Closed-form bounds for a benzenoid C₃₀H₁₈ hydrocarbon of seven rings in the Hubbard model

The molecule is C₃₀H₁₈, with the SMILES c1ccc2c(c1)ccc1c3cc4ccc5ccc6ccccc6c5c4cc3ccc21. Its 30 carbons, numbered in that order, have one π orbital each, and the 36 bonds are 1–2–3–4–5–6, 7–8–…–30, 1–6, 4–30, 5–7, 9–30, 10–27, 12–25, 15–24 and 18–23. The Hamiltonian is H = −t Σ hᵢⱼ + U Σ nᵢ↑nᵢ↓, where hᵢⱼ = Σσ (c†ᵢσ cⱼσ + h.c.) hops along a bond. Here t = 1 and U = 1, so energies are in units of t.

We bracket E₀, the lowest energy of this finite lattice model with 30 π electrons, from the bond graph and its spectrum. Working figures are rounded, while bounds come from interval arithmetic.

Bounds are rounded outwards (lower ones down, upper ones up), and working figures to the nearest. Gaps and percentages come from the printed bounds, and a percentage after “at least” is rounded down.

The graph is bipartite, with the 15 atoms 1, 3, 5, 8, 10, 12, 14, 16, 18, 20, 22, 24, 26, 28 and 30 on one sublattice and 15 on the other, so by Lieb's theorem the ground state has spin 0. Its adjacency matrix A has no zero eigenvalues, and the eigenvalues are ±x, where y = x² solves y¹⁵ − 36y¹⁴ + 576y¹³ − … − 900 = 0. So x = 2.5655, 2.4373, 2.1864, 1.9509, 1.6764, 1.5731, 1.4142 (twice), 1.2238, 1.1891, 0.9542, 0.8509, 0.7160, 0.6169 and 0.4086. Dropping the repulsion gives E₀ ≥ −2Σx ≥ −42.356.

At half filling the repulsion equals 0.5Σ(nᵢ − 1)². Give each atom all of its repulsion and half of each hop. Its d neighbours act as one orbital with hopping √d/2, so that star's lowest energy is 0.25 − √(0.0625 + d). With 18 of degree 2 and 12 of degree 3, E₀ ≥ −18×1.1862 − 12×1.5000 = −39.3516.

Langer and Mattis's bound splits H − 7.5 by spin, into two copies of Tσ + 0.25Σsᵢ(nᵢσ − ½), where Tσ is one spin's hopping and sᵢ = 2nᵢ,−σ − 1 = ±1 is conserved. With s the diagonal matrix of those signs, each is at least −½tr√(A² + 0.0625 − 0.25(As + sA)). Changing sign on one sublattice reverses only the last term, so by concavity it can be dropped:
E₀ ≥ 7.5 − tr√(A² + 0.0625) ≈ 7.5 − 2(2.5777 + 2.4501 + 2.2006 + 1.9669 + 1.6949 + 1.5928 + 2×1.4361 + 1.2491 + 1.2151 + 0.9864 + 0.8869 + 0.7584 + 0.6656 + 0.4790) = −35.6914, and the certified bound is E₀ ≥ −35.692.

From above, the free determinant has double occupancy 1/4 on each atom, so E₀ ≤ 7.5 − 2Σx ≤ −34.855.

The free determinant Φ can also be mixed with Σ(nᵢ↑ − ½)(nᵢ↓ − ½)Φ. Φ's bond orders pᵢⱼ = (sign A)ᵢⱼ run from 0.464 on 9–10 to 0.767 on 13–14. Before rounding, they have Σp⁴ = 5.078 over all pairs and Σp³ = 7.854 over bonds. By Wick's theorem the new state has norm² v = (30 + 2×5.078)/16 = 2.510, and lies (42.355 + 2×7.854)/(4v) = 5.783 above Φ. This two-state mixture has about −34.855 + 2.8915 − √(2.8915² + v), and gives E₀ ≤ −35.260.

With the two-state mixture, −35.692 ≤ E₀ ≤ −35.260, a gap of 1.2% of that state's binding energy from separate atoms. A matrix-product state of bond dimension 200 reaches −35.324, so at least 14% of that gap is on the upper side. The ground state is also a trial state at any other U′, with energy E₀ + (U′ − 1)D, where D = Σ⟨nᵢ↑nᵢ↓⟩. Langer and Mattis's bound is −38.819 at U′ = 0.5 and −30.496 at U′ = 2, so (−30.496 + 35.324)/1 ≤ D ≤ (−35.324 + 38.819)/0.5. The mean double occupancy D/30 therefore lies between 0.160 and 0.233.